Raising a lower bound one operator at a time: 5 electrons in 6 orbitals of Ti(NH)₂⁻

Ti(NH)₂⁻, linear at the metal. It lies along z. Bond lengths in Å: Ti–N2, Ti–N4 1.72. We keep 5 electrons in 6 localized ROHF/def2-SVP orbitals of the doublet, and freeze the other 34. Filled in the mean field: 1 = πx(Ti–N2), 2 = πx(Ti–N4). Half filled: 3 = sd(Ti). Empty: 4 = dxy(Ti), 5 = dx²−y²(Ti), 6 = πx*(N2–Ti–N4).

Let a_p and b_p remove an up and a down electron from orbital p, and E_pq = a_p†a_q + b_p†b_q. Then H = Σ h_pq E_pq + ½ Σ (pq|rs) (E_pq E_rs − δ_qr E_ps) is defined by these rounded integrals, with h_pq = h_qp and (pq|rs) = (qp|rs) = (rs|pq). Any others are set to zero. That can drop small repulsion integrals, apart from their mean field, which we add to h. With that and the rounding, this H is only a model of the active space. Energies are in millihartree.
h11 = −1291, h22 = −1291, h33 = −1097, h44 = −1280, h55 = −1280, h66 = −1175, h12 = 53, h16 = 52, h26 = −52, h35 = −12
(11|11) = 520, (11|22) = 185, (11|33) = 264, (11|44) = 313, (11|55) = 313, (11|66) = 359, (22|22) = 520, (22|33) = 264, (22|44) = 313, (22|55) = 313, (22|66) = 359, (33|33) = 322, (33|44) = 404, (33|55) = 404, (33|66) = 369, (44|44) = 635, (44|55) = 609, (44|66) = 522, (55|55) = 635, (55|66) = 522, (66|66) = 530
(12|12) = 4, (13|13) = 6, (14|14) = 4, (15|15) = 4, (16|16) = 75, (23|23) = 6, (24|24) = 4, (25|25) = 4, (26|26) = 75, (34|34) = 20, (35|35) = 20, (36|36) = 6, (45|45) = 13, (46|46) = 19, (56|56) = 19
(11|12) = −3, (11|16) = 80, (11|26) = 48, (11|35) = 4, (22|12) = −3, (22|16) = −48, (22|26) = −80, (22|35) = 4, (33|12) = −16, (33|16) = −49, (33|26) = 49, (44|12) = −31, (44|16) = −92, (44|26) = 92, (55|12) = −31, (55|16) = −92, (55|26) = 92, (66|12) = −26, (66|16) = −61, (66|26) = 61, (66|35) = 8
(12|16) = 12, (12|26) = −12, (13|15) = 3, (13|23) = 2, (13|36) = −3, (14|24) = −2, (14|46) = −7, (15|25) = −2, (15|56) = −7, (16|26) = −16, (16|35) = −3, (23|25) = 3, (23|36) = 3, (24|46) = 7, (25|56) = 7, (26|35) = 3, (36|56) = −2

E₀ is the lowest energy of this finite-basis H for 5 electrons with total spin 1/2. ⟨H⟩ is linear in the moments γ_pq = ⟨E_pq⟩ and Γ(pq|rs) = ⟨E_pq E_rs⟩ − δ_qr γ_ps, the spin-free one- and two-electron reduced density matrices (RDMs). As H is real, we can take the state to be real, with γ_pq = γ_qp and Γ(pq|rs) = Γ(rs|pq) = Γ(qp|sr). Minimizing ⟨H⟩ over all values of the moments that meet a chosen set of necessary conditions is a semidefinite program, and gives a lower bound (the variational 2-RDM method, or bootstrap).

Our operators are the excitations E_pq, the triplet excitations M_pq = √6 b_p†a_q, the singlet pairs S_pq = b_q a_p + b_p a_q, the triplet pairs T_pq = √6 a_q a_p, the hole pairs S† and T†, and c_p = √2 a_p and c†. The square roots only clear fractions. Averaging a state over all directions of its spin leaves γ and Γ unchanged, so we always do so, for trial states too. Then γ and Γ determine the averages of our operators' products. Normal ordering gives
⟨E_pq†E_rs⟩ = δ_pr γ_qs + Γ(qp|rs)
⟨M_pq†M_rs⟩ = 3δ_pr γ_qs − Γ(qp|rs) − 2Γ(qs|rp)
⟨S_pq†S_rs⟩ = Γ(pr|qs) + Γ(ps|qr)
⟨T_pq†T_rs⟩ = Γ(pr|qs) − Γ(ps|qr)
For holes, add 2δ_pq w_rs + 2δ_rs w_pq − δ_ps w_rq − δ_rq w_ps to each Γ(pq|rs), where w = δ − γ.

The N-representability conditions that we impose are:
- Sum rules, two for the number of electrons and one for the total spin: Σ γ_pp = 5, Σ_r Γ(pq|rr) = 4γ_pq and Σ Γ(pq|qp) = −4.
- Box bounds: 0 ≤ γ_pp ≤ 2, 0 ≤ Γ(pp|qq) ≤ 4, and any other γ is within ±1 and Γ within ±2.
- ⟨A†A⟩ ≥ 0 for each single operator A above.
- The square O†O has ⟨O†O⟩ ≥ 0 for every real combination O of the operators in a chosen basis, so that their moment matrix ⟨A†B⟩ is positive semidefinite. It has a block for each type of operator, and the constant 1 counts as type E. Complete blocks give the P (S, T), Q (S†, T†) and G (E, M) conditions.

This H is small enough to diagonalize, so we do that first. To make a trial state, we take the main kets of the exact lowest state, and optimize and round their amplitudes. This trial state, which we don't normalize, gives an upper bound. In its kets, pq creates the singlet pair a_p†b_q† + a_q†b_p†, pp creates a_p†b_p†, and a lone p creates a_p†.
ψ = 200|11 22 3⟩ + 27|11 22 5⟩ − 16|11 66 3⟩ − 16|22 66 3⟩ − 5|12 66 3⟩ + 3|11 26 3⟩ − 3|11 26 5⟩ − 3|16 22 3⟩ + 3|16 22 5⟩ − 2|11 23 6⟩ + 2|13 22 6⟩
Its energy is U ≈ −3458.207, and its correlation energy, counted from its first ket, is 13.2. The orbitals hold 1.99, 1.99, 0.98, 0.00, 0.02 and 0.03 electrons, each rounded separately. By the gap we mean U minus the lower bound, and by a gain or loss a rise or fall of the lower bound. We also solve with complete blocks beforehand, and use that bound and E₀ to judge our progress and decide when to stop.

We start from 93 operators, and add 4 by a quick search that, after each solve, takes the candidate with the highest estimated gain per operator. That gives this basis:
Complete blocks: c, c†
Block E: all but E12, E14, E21, E23, E25, E32, E34, E41, E43, E45, E46, E52, E54, E62 and E64
Block M: all but M12, M14, M23, M25, M32, M34, M41, M43, M45, M46, M52, M54, M62 and M64
Block S: all but S12, S14, S23, S25, S34, S45 and S46
Block S†: all but S12†, S14†, S23†, S25†, S26†, S34†, S45† and S46†
Block T: T13, T15, T16, T24, T35, T36, T56
Block T†: T13†, T15†, T16†, T24†, T35†, T36†, T56†
The bound is then −3555.8.

At each step we look for single operators or small groups that would rule out the current minimizer, and shortlist them, mainly by cheap estimates that use ψ. We try each candidate by solving again, and keep the one that raises the bound most per operator. Those that we show or work through are picked afterwards: the winner, and a sample that favours large gains and violations. Choices are made before rounding, and ties or very near ties are broken arbitrarily. Gains, losses and computed bounds follow from the rounded gaps, so a very small gain or loss shows as zero. Moments, matrix entries, weights and other diagnostics are each rounded from unrounded values, so they can disagree in the last digits, or show as zero when small. Numbers are computed in floating point unless they are called proved. Proved bounds are rounded outwards, and the windows between them come from the printed numbers, as do percentages. By the minimizer we mean the optimal moments, taken near their analytic centre if they aren't unique.

The dual solution is a certificate: it writes ⟨H⟩ as the bound plus nonnegative terms, such as weighted squares. A term's slack is its value in ψ, so the slacks add up to the gap and show where the bound, or ψ, falls short. In a tight certificate, an operator's square can therefore have a large weight only if the operator nearly annihilates ψ. A certificate's split into squares isn't unique, so squares that we quote in different places can come from different splits. In tables, O combines the new operators, and perhaps some already in the basis, so that its square has a negative average at the minimizer.

Step 1. The gap is 97.6. We try 24 candidates, and show 7.
Slack in each block or other part of the certificate, leaving out any that rounds to zero: box bounds 76, E 6, M 5, S 4, S† 5, c† 2.
add | O | ⟨O†O⟩ | in ψ | gain
E12 | E12 − 0.7 E44 + 0.6 E33 | −4.2 | 0.38 | 62.7
E21 | E21 − 0.7 E44 + 0.6 E33 | −4.0 | 0.38 | 61.3
M23 | M23 − 0.8 M31 | −6.8 | 2.0 | 39.6
M52 | M15 + 0.7 M52 | −6.5 | 2.9 | 7.8
S12 | S55 − 0.8 S12 | −5.5 | 1.3 | 22.2
S12† | S12† + 0.9 S33† | −6.4 | 0.06 | 32.8
T23† | T13† + T23† | −7.3 | 0.02 | 53.4
We keep E12, which moves an electron from πx(Ti–N4) to πx(Ti–N2). Since E12 puts an electron into the nearly full πx(Ti–N2), it nearly annihilates ψ, and its square averages to only 0.016 there. The new certificate has E12 in the square of E12 + 0.77 E16 + 0.11 E61 − 2.34 + …, with weight 30, and its cross terms with E12 supply 6.5 of the coefficient 24 of Γ(12|16) in ⟨H⟩.

Step 2. The gap is 34.9. We try 24 candidates, and show 6.
Slack by part: box bounds 24.0, E 4.5, M 2.8, S 1.6, S† 1.7, T† 0.3.
Terms with most slack, taking at most one from each block: 4.0(2 + Γ(13|23)) has 8; 4.0(2 − Γ(14|24)) has 8.
The off-diagonal moments that lower the minimizer's energy most, relative to ψ, are Γ(11|26) = −0.08 (0.06 in ψ; coefficient 96 in ⟨H⟩, counting every term with this moment), Γ(26|55) = −0.06 (0.00 in ψ; coefficient 184 in ⟨H⟩), Γ(26|26) = −0.27 (−0.15 in ψ; coefficient 75 in ⟨H⟩) and Γ(13|23) = −2 (0.00 in ψ; coefficient 4 in ⟨H⟩).
The minimizer has Γ(13|23) = −2 (0.00 in ψ; coefficient 4 in ⟨H⟩), γ11 = 1.97, γ22 = 1.92, γ33 = 0.80, Γ(11|22) = 3.82, Γ(12|21) = −1.91 and Γ(33|33) = 0.00. For O = S12† + 0.9 S33†,
⟨O†O⟩ = [2 − γ11 − γ22 + Γ(11|22) + Γ(12|21)] + 0.81[4 − 4γ33 + 2Γ(33|33)] + 3.6Γ(13|23) = 0.02 + 0.65 − 7.20 = −6.53, against 0.06 in ψ.
Adding S12† would constrain Γ(13|23), Γ(14|24) and Γ(15|25), whose box-bound terms have slack 8.0 + 8.0 + 8.0 = 24.0. It gains 23.5.
Other candidates:
add | O | ⟨O†O⟩ | in ψ | gain
E52 | E15 − 0.7 E52 | −1.9 | 1.0 | 7.4
M23 | M23 − 0.8 M31 | −7.2 | 2.0 | 7.3
S12 | S12 − 0.8 S44 − 0.8 S55 | −11 | 2.0 | 23.6
S23† | S13† + 0.9 S23† | −0.44 | 0.005 | 0.8
T23† | T13† − 0.8 T23† | −0.30 | 0.058 | 0.6
We keep S12, which takes a singlet pair from πx(Ti–N2) and πx(Ti–N4). The new certificate has S12 in the square of S66 + 0.47 S26 − 0.3 S16 + 0.29 S44 − 0.18 S12 + …, with weight 19, and its cross terms with S12 supply all of the coefficient −4 of Γ(14|24) in ⟨H⟩.

If a square averages to −v at the minimizer, forcing it up to zero should raise the bound by about kv²/2, where k is its stiffness. A new operator often gains more than that, since it allows other squares too. One extra solve gives the stiffness of every square: 1/k = gᵀ(∇²Φ)⁻¹g, where g is the gradient of that average with respect to the independent moments, and Φ = −μ Σ log det is the interior-point solver's barrier, summed over the blocks and scalar inequalities, at the central path's point with μ = gap/200. These estimates can be a poor guide, so we leave them out at steps where box bounds account for much of the gap, and out of a step's table, or its set of worked examples, if that has an estimate far above the gap.

Step 3. The gap is 11.26. We try 30 candidates, and show 12.
Slack by part: E 4.6, M 2.5, S 2.4, S† 1.5, T† 0.3.
Terms with most slack: the square of E26 − 0.93 E22 − 0.71 E66 + 3.16 + … with weight 97 has 2.8; the square of S66 + 0.52 S26 − 0.24 S16 + 0.16 S44 + … with weight 52 has 1.7.
(a) The minimizer has Γ(26|35) = −0.13 (−0.03 in ψ; coefficient 6 in ⟨H⟩) and Γ(26|53) = −0.04 (0.01 in ψ; coefficient 6 in ⟨H⟩). For A = E26, B = E35, C = E53 and D = E62,
⟨A†A⟩ = γ66 + Γ(26|62) = 0.053
⟨A†B⟩ = Γ(26|53) = −0.044, ⟨B†B⟩ = γ55 + Γ(35|53) = 0.16
⟨A†C⟩ = Γ(26|35) = −0.130, ⟨B†C⟩ = Γ(35|35) = −0.02, ⟨C†C⟩ = γ33 + Γ(35|53) = 0.80
⟨A†D⟩ = Γ(26|26) = −0.263, ⟨B†D⟩ = Γ(26|35) = −0.13, ⟨C†D⟩ = Γ(26|53) = −0.04, ⟨D†D⟩ = γ22 + Γ(26|62) = 1.90
So O = A + 0.4B + 0.2C + 0.2D has ⟨O†O⟩ = −0.033, against 0.066 in ψ.
Adding E62 would give the enlarged matrix the lowest eigenvalue −0.051, whose eigenvector's square has stiffness 2300, which suggests a gain of 3.0. It gains 5.26.
(b) The minimizer has Γ(11|33) = 1.52 (1.95 in ψ) and Γ(13|32) = −0.23 (−0.01 in ψ; coefficient 4 in ⟨H⟩). For A = T13† and B = T23†,
⟨A†A⟩ = 6 − 3γ11 − 3γ33 + Γ(11|33) − Γ(13|31) = 0.00
⟨A†B⟩ = −3γ12 + Γ(12|33) − Γ(13|32) = 0.20, ⟨B†B⟩ = 6 − 3γ22 − 3γ33 + Γ(22|33) − Γ(23|32) = 0.06
So O = A − 0.9B has ⟨O†O⟩ = −0.31, against 0.065 in ψ.
Adding T23† would give eigenvalue −0.19 and stiffness 41, so we expect 0.74. It gains 0.66.
Gains from other candidates: E23 → 1.26; M12 → 1.91; M23 → 0.30; M23, M25 and M32 → 1.33; M23 and M32 → 0.49; M52 → 0.07; M62 → 3.06; S46 → 0.50; S26† → 3.55; T23 → 0.42.
We keep E62, which moves an electron from πx(Ti–N4) to πx*(N2–Ti–N4).

Step 4. The gap is 6.00. We try 29 candidates, and show 10.
(a) The minimizer has γ26 = −0.01 (0.03 in ψ; coefficient −104 in ⟨H⟩) and Γ(22|22) = 1.93 (1.98 in ψ). For A = S22†, B = S26† and C = S66†,
⟨A†A⟩ = 4 − 4γ22 + 2Γ(22|22) = 0.037
⟨A†B⟩ = −2γ26 + 2Γ(22|26) = 0.040, ⟨B†B⟩ = 2 − γ22 − γ66 + Γ(22|66) + Γ(26|62) = 0.03
⟨A†C⟩ = 2Γ(26|26) = −0.38, ⟨B†C⟩ = −2γ26 + 2Γ(26|66) = 0.01, ⟨C†C⟩ = 4 − 4γ66 + 2Γ(66|66) = 3.91
So O = A − 0.7B + 0.1C has ⟨O†O⟩ = −0.043, against 0.0045 in ψ.
Adding S26† would give eigenvalue −0.030 and stiffness 1600, so we expect 0.72. It gains 1.31.
(b) The minimizer has Γ(13|32) = −0.15 (−0.01 in ψ; coefficient 4 in ⟨H⟩) and γ35 = 0.25 (0.13 in ψ; coefficient −24 in ⟨H⟩). For A = M12, B = M35 and C = M33,
⟨A†A⟩ = 3γ22 − 2Γ(11|22) − Γ(12|21) = 0.04
⟨A†B⟩ = −Γ(12|53) − 2Γ(13|52) = −0.08, ⟨B†B⟩ = 3γ55 − 2Γ(33|55) − Γ(35|53) = 0.34
⟨A†C⟩ = −Γ(12|33) − 2Γ(13|32) = 0.28, ⟨B†C⟩ = 3γ35 − 3Γ(33|35) = 0.75, ⟨C†C⟩ = 3γ33 − 3Γ(33|33) = 2.47
So O = A + 0.7B − 0.3C has ⟨O†O⟩ = −0.17, against 0.17 in ψ.
Adding M12 would give eigenvalue −0.18 and stiffness 10, so we expect 0.16. It gains 1.29.
(c) The minimizer has Γ(14|46) = 0.032 (0.000 in ψ; coefficient −14 in ⟨H⟩), Γ(14|41) = −0.05 (0.00 in ψ; coefficient 4 in ⟨H⟩), Γ(16|44) = 0.011 (0.000 in ψ; coefficient −184 in ⟨H⟩), Γ(11|44) = 0.11, Γ(44|66) = 0 and Γ(46|64) = 0. For O = S46 − 0.5 S14,
⟨O†O⟩ = [Γ(44|66) + Γ(46|64)] + 0.25[Γ(11|44) + Γ(14|41)] − [Γ(14|46) + Γ(16|44)] = 0.000 + 0.015 − 0.043 = −0.028, against 0 in ψ.
Adding S14 and S46 would give eigenvalue −0.040 and stiffness 430, so we expect 0.34. They gain 0.44, and separately they gain 0.00 and 0.22.
Gains from other candidates: E14 → 0.09; E23 → 0.70; M62 → 1.09; S34 and S45 → 0.01; S12† → 0.90; S25† → 0.10; T23† → 0.30.
We keep S26†, which puts a singlet pair into πx(Ti–N4) and πx*(N2–Ti–N4). Since S26† puts an electron into the nearly full πx(Ti–N4), it nearly annihilates ψ, and its square averages to only 0.0024 there. The new certificate has S26† in the square of S22† − 0.87 S26† − 0.21 S16† − 0.1 S11† + …, with weight 64, and its cross terms with S26† supply 22 of the coefficient 24 of Γ(12|16) in ⟨H⟩.

Step 5. The gap is 4.69. We try 24 candidates, and show 9.
Slack by part: single operators 0.17, E 1.59, M 1.68, S 0.72, S† 0.50, T 0.03.
Terms with most slack: the square of M66 − 0.59 M26 − 0.43 M21 + 0.25 M11 + … with weight 24 has 1.1; the square of E26 − 0.99 E12 − 0.6 E16 + 1.17 + … with weight 35 has 0.6; the square of S66 + 0.62 S33 − 0.55 S55 − 0.53 S44 + … with weight 9.0 has 0.5.
(a) The minimizer has Γ(13|23) = −0.162 (0.00 in ψ; coefficient 4 in ⟨H⟩), γ11 = 1.97, γ22 = 1.97, γ33 = 0.86, Γ(11|22) = 3.93, Γ(12|21) = −1.96 and Γ(33|33) = 0.03. For O = S12† + 0.4 S33†,
⟨O†O⟩ = [2 − γ11 − γ22 + Γ(11|22) + Γ(12|21)] + 0.16[4 − 4γ33 + 2Γ(33|33)] + 1.6Γ(13|23) = 0.030 + 0.099 − 0.259 = −0.130, against 0.014 in ψ.
Adding S12† would give eigenvalue −0.19 and stiffness 20, so we expect 0.36. It gains 0.98.
(b) The minimizer has Γ(24|42) = −0.034 (0.000 in ψ; coefficient 4 in ⟨H⟩) and Γ(24|46) = −0.017 (0.000 in ψ; coefficient 14 in ⟨H⟩). For A = E24 and B = E64,
⟨A†A⟩ = γ44 + Γ(24|42) = 0.000
⟨A†B⟩ = Γ(24|46) = −0.017, ⟨B†B⟩ = γ44 + Γ(46|64) = 0.034
So O = A + 0.4B has ⟨O†O⟩ = −0.0082, against 0 in ψ.
Adding E64 would give eigenvalue −0.0070 and stiffness 860, so we expect 0.02. It gains 0.06.
(c) The minimizer has γ35 = 0.29 (0.13 in ψ; coefficient −24 in ⟨H⟩) and Γ(13|52) = 0.05 (0.00 in ψ; coefficient 0 in ⟨H⟩). For A = M12, B = M35 and C = M33,
⟨A†A⟩ = 3γ22 − 2Γ(11|22) − Γ(12|21) = 0.03
⟨A†B⟩ = −Γ(12|53) − 2Γ(13|52) = −0.10, ⟨B†B⟩ = 3γ55 − 2Γ(33|55) − Γ(35|53) = 0.36
⟨A†C⟩ = −Γ(12|33) − 2Γ(13|32) = 0.20, ⟨B†C⟩ = 3γ35 − 3Γ(33|35) = 0.88, ⟨C†C⟩ = 3γ33 − 3Γ(33|33) = 2.50
So O = A + 0.9B − 0.4C has ⟨O†O⟩ = −0.25, against 0.28 in ψ.
Adding M12 would give eigenvalue −0.17 and stiffness 9.3, so we expect 0.13. It gains 1.11.
Gains from other candidates: M23 → 0.18; S23 → 0.30; S25 → 0.42; S23† → 0.74; T23† → 0.23; T26† → 0.04.
We keep M12, which moves an electron from πx(Ti–N4) to πx(Ti–N2) and flips its spin. The new certificate has M12 in the square of M12 + 0.93 M21 − 0.89 M66 − 0.47 M11 + …, with weight 12.

Step 6. The gap is 3.58. We try 25 candidates, and show 6.
add | lowest eigenvector of the enlarged matrix | eigenvalue −v | eigenvector's square in ψ | k | kv²/2 | gain
E21 | 0.7 E21 − 0.3 E12 − 0.3 E35 − 0.3 E22 + … | −0.014 | 0.0089 | 270 | 0.03 | 0.32
E23 | 0.9 E23 + 0.4 E15 − 0.2 E36 + 0.2 E63 + … | −0.056 | 0.041 | 3.5 | 0.01 | 0.58
E32 | 0.8 E36 + 0.6 E13 + 0.2 E32 + 0.1 E56 + … | −0.040 | 0.055 | 340 | 0.27 | 0.44
M23 | 0.9 M23 − 0.3 M15 + 0.2 M65 − 0.1 M13 + … | −0.037 | 0.11 | 10 | 0.01 | 0.13
S25 | 0.9 S56 + 0.4 S25 + 0.3 S36 − 0.05 S15 + … | −0.024 | 0.0043 | 640 | 0.18 | 0.35
S12† | 0.8 S12† + 0.6 S33† + 0.3 S35† + 0.04 S11† + … | −0.23 | 0.021 | 19 | 0.50 | 0.87
We keep S12†, which puts a singlet pair into πx(Ti–N2) and πx(Ti–N4).

Step 7. The gap is 2.714. We try 27 candidates, and show 7.
Slack by part: single operators 0.03, E 0.94, M 1.20, S 0.26, S† 0.25, T 0.03.
(a) The minimizer has Γ(23|36) = −0.15 (−0.03 in ψ; coefficient 6 in ⟨H⟩) and Γ(25|56) = −0.029 (0.002 in ψ; coefficient 14 in ⟨H⟩). For A = M26, B = M55, C = M33 and D = M62,
⟨A†A⟩ = 3γ66 − 2Γ(22|66) − Γ(26|62) = 0.056
⟨A†B⟩ = −2Γ(25|56) − Γ(26|55) = 0.077, ⟨B†B⟩ = 3γ55 − 3Γ(55|55) = 0.31
⟨A†C⟩ = −2Γ(23|36) − Γ(26|33) = 0.279, ⟨B†C⟩ = −Γ(33|55) − 2Γ(35|53) = 0.00, ⟨C†C⟩ = 3γ33 − 3Γ(33|33) = 2.64
⟨A†D⟩ = −3Γ(26|26) = 0.509, ⟨B†D⟩ = −2Γ(25|56) − Γ(26|55) = 0.08, ⟨C†D⟩ = −2Γ(23|36) − Γ(26|33) = 0.28, ⟨D†D⟩ = 3γ22 − 2Γ(22|66) − Γ(26|62) = 5.90
So O = A − 0.2B − 0.1C − 0.1D has ⟨O†O⟩ = −0.026, against 0.033 in ψ.
Adding M62 would give eigenvalue −0.036 and stiffness 350, so we expect 0.23. It gains 0.686.
(b) The minimizer has Γ(22|33) = 1.77 (1.95 in ψ) and Γ(11|33) = 1.77 (1.95 in ψ). For A = S23† and B = S13†,
⟨A†A⟩ = 2 − γ22 − γ33 + Γ(22|33) + Γ(23|32) = 0
⟨A†B⟩ = −γ12 + Γ(12|33) + Γ(13|32) = −0.026, ⟨B†B⟩ = 2 − γ11 − γ33 + Γ(11|33) + Γ(13|31) = 0.010
So O = A + 0.8B has ⟨O†O⟩ = −0.035, against 0.0050 in ψ.
Adding S23† would give eigenvalue −0.035 and stiffness 540, so we expect 0.33. It gains 0.427.
Gains from other candidates: E21 → 0.169; E52 → 0.005; M25 → 0.193; S23 → 0.278; T23† and T25† → 0.034.
We keep M62, which moves an electron from πx(Ti–N4) to πx*(N2–Ti–N4) and flips its spin. To see why M26 and M62 go together, note that M26|11 66 3⟩ = −M62|11 22 3⟩. These kets have amplitudes −16 and 200 in ψ, so they cancel in M26 − 0.08 M62. Its square averages to 0.0046 in ψ, against 0.041 for M26 alone.

Step 8. The gap is 2.028. We try 27 candidates, and show 11.
Slack by part: single operators 0.05, E 0.91, M 0.61, S 0.26, S† 0.17, T 0.03.
Terms with most slack: the square of E12 − 0.97 E66 − 0.94 E26 + 1.07 + … with weight 29 has 0.5; the square of M26 − 0.58 M16 + 0.37 M21 + 0.32 M11 + … with weight 17 has 0.42; the square of S44 + 0.99 S55 + 0.54 S35 − 0.5 S66 + … with weight 16 has 0.15.
(a) The minimizer has γ35 = 0.27 (0.13 in ψ; coefficient −24 in ⟨H⟩) and Γ(12|35) = 0.016 (−0.001 in ψ; coefficient 0 in ⟨H⟩). For A = E21, B = E12, C = E35 and D = E33,
⟨A†A⟩ = γ11 + Γ(12|21) = 0.010
⟨A†B⟩ = Γ(12|12) = 0.014, ⟨B†B⟩ = γ22 + Γ(12|21) = 0.013
⟨A†C⟩ = Γ(12|35) = 0.016, ⟨B†C⟩ = Γ(12|53) = −0.008, ⟨C†C⟩ = γ55 + Γ(35|53) = 0.094
⟨A†D⟩ = Γ(12|33) = −0.001, ⟨B†D⟩ = Γ(12|33) = −0.001, ⟨C†D⟩ = γ35 + Γ(33|35) = 0.271, ⟨D†D⟩ = γ33 + Γ(33|33) = 0.94
So O = A − 0.8B − 0.7C + 0.2D has ⟨O†O⟩ = −0.028, against 0.020 in ψ.
Adding E21 would give eigenvalue −0.020 and stiffness 150, so we expect 0.030. It gains 0.231.
(b) The minimizer has Γ(15|51) = −0.093 (−0.02 in ψ; coefficient 4 in ⟨H⟩), γ33 = 0.917 (0.98 in ψ), Γ(15|32) = −0.017 (0.001 in ψ; coefficient 0 in ⟨H⟩), γ55 = 0.094 and Γ(23|32) = −0.906. For O = E15 + 0.7 E23,
⟨O†O⟩ = [γ55 + Γ(15|51)] + 0.49[γ33 + Γ(23|32)] + 1.4Γ(15|32) = 0.0010 + 0.0054 − 0.0238 = −0.0174, against 0.0048 in ψ.
Adding E23 would give eigenvalue −0.019 and stiffness 7.8, so we expect 0.001. It gains 0.061.
Gains from other candidates: E25 → 0.064; E32 → 0.042; M14 → 0.003; M52 → 0.000; S23 → 0.180; S25 → 0.198; S23† → 0.196; T23† → 0.037; T25† → 0.011.
We keep E21, which moves an electron from πx(Ti–N2) to πx(Ti–N4). The new certificate has E21 in the square of E21 + 0.81 E16 − 0.49 E12 − 0.45 E66 + …, with weight 19, and its cross terms with E21 supply −17 of the coefficient −52 of Γ(12|66) in ⟨H⟩.

Step 9. The gap is 1.797. We try 27 candidates, and show 13.
(a) The minimizer has Γ(26|55) = −0.018 (−0.004 in ψ; coefficient 184 in ⟨H⟩) and Γ(25|52) = −0.08 (−0.02 in ψ; coefficient 4 in ⟨H⟩). For A = S56 and B = S25,
⟨A†A⟩ = Γ(55|66) + Γ(56|65) = 0.0011
⟨A†B⟩ = Γ(25|56) + Γ(26|55) = −0.024, ⟨B†B⟩ = Γ(22|55) + Γ(25|52) = 0.08
So O = A + 0.3B has ⟨O†O⟩ = −0.0061, against 0.00090 in ψ.
Adding S25 would give eigenvalue −0.0074 and stiffness 1900, so we expect 0.052. It gains 0.151.
(b) The minimizer has Γ(22|33) = 1.82 (1.95 in ψ). For A = S23† and B = S36†,
⟨A†A⟩ = 2 − γ22 − γ33 + Γ(22|33) + Γ(23|32) = 0
⟨A†B⟩ = −γ26 + Γ(23|36) + Γ(26|33) = −0.087, ⟨B†B⟩ = 2 − γ33 − γ66 + Γ(33|66) + Γ(36|63) = 1.06
So O = A + 0.1B has ⟨O†O⟩ = −0.0068, against 0.013 in ψ.
Adding S23† would give eigenvalue −0.012 and stiffness 650, so we expect 0.047. It gains 0.107.
(c) The minimizer has Γ(11|33) = 1.82 (1.95 in ψ) and Γ(22|33) = 1.82 (1.95 in ψ). For A = T13† and B = T23†,
⟨A†A⟩ = 6 − 3γ11 − 3γ33 + Γ(11|33) − Γ(13|31) = 0.008
⟨A†B⟩ = −3γ12 + Γ(12|33) − Γ(13|32) = −0.025, ⟨B†B⟩ = 6 − 3γ22 − 3γ33 + Γ(22|33) − Γ(23|32) = 0.022
So O = A + 0.8B has ⟨O†O⟩ = −0.018, against 0.015 in ψ.
Adding T23† would give eigenvalue −0.012 and stiffness 270, so we expect 0.019. It gains 0.031.
Gains from other candidates: E25 → 0.011; E32 → 0.053; M14 → 0.003; M23 → 0.007; M52 → 0.001; S23 → 0.123; S46 → 0.007; S23† and S25† → 0.188; T23 → 0.026; T23 and T25 → 0.042.
We keep S25, which takes a singlet pair from πx(Ti–N4) and dx²−y²(Ti). The new certificate has S25 in the square of S56 + 0.13 S25 − 0.11 S15 + …, with weight 52, and its cross terms with S25 supply 13 of the coefficient 14 of Γ(25|56) in ⟨H⟩.

With 9 operators added, the bound is −3459.853 and the gap is 1.646. We stop here, because little is left to gain in this way.

To judge what completing one block would gain, we can add up kv²/2 over the negative eigenvectors that it would have at the last minimizer:
block | lowest eigenvalue | Σ kv²/2 | gain
E | −0.019 | 0.001 | 0.149
M | −0.018 | 0.003 | 0.156
S | −0.0051 | 0.005 | 0.030
S† | −0.019 | 0.094 | 0.143
T | −0.0088 | 0.024 | 0.083
T† | −0.012 | 0.020 | 0.031
Completing every block, which gives all of P, Q and G, would leave a gap of 1.259. Adding the T1 and T2 conditions as well, ⟨O†O + OO†⟩ ≥ 0 for every cubic O, would leave 0.202.

To see which of the first 8 choices still matter, we take each out of the final basis in turn:
operators | gain when added | loss if removed now
E12 | 62.7 | 0.189
S12 | 23.6 | 0.466
E62 | 5.26 | 2.25
S26† | 1.31 | 0.867
M12 | 1.11 | 0.861
S12† | 0.87 | 0.727
M62 | 0.686 | 0.651
E21 | 0.231 | 0.184

The sum-of-squares certificate for the conditions that we chose, rounded to rational numbers and verified in exact arithmetic, proves E₀ ≥ −3459.854. These are some of its main squares:
weight | operator | slack
91 | E26 − 0.88 E16 − 0.61 E22 + 2.59 + … | 0.15
72 | S22† − 0.58 S26† + 0.45 S11† + 0.2 S12† + … | 0.05
55 | S11† + 0.7 S16† + 0.14 S26† + 0.12 S12† + … | 0.02
49 | E66 + 0.64 E11 + 0.62 E22 − 2.48 + … | 0.26
40 | S66 + 0.1 S26 + 0.08 S11 − 0.08 S16 + … | 0.08
30 | M26 + 0.34 M22 + 0.22 M16 − 0.13 M44 + … | 0.18
The operator S26† + S16† puts an electron into the combination of orbitals φ2 + φ1 (where φ_p is orbital p), which already holds 1.99 electrons. So its square averages to 0 in ψ, against 0.0024 for S26† alone.

With the trial state, we have proved −3459.854 ≤ E₀ ≤ −3458.206, a window of 1.648, or 12% of ψ's correlation energy. Our earlier diagonalization gave E₀ ≈ −3458.358, so the lower bound is off by 1.496 and the upper by 0.152.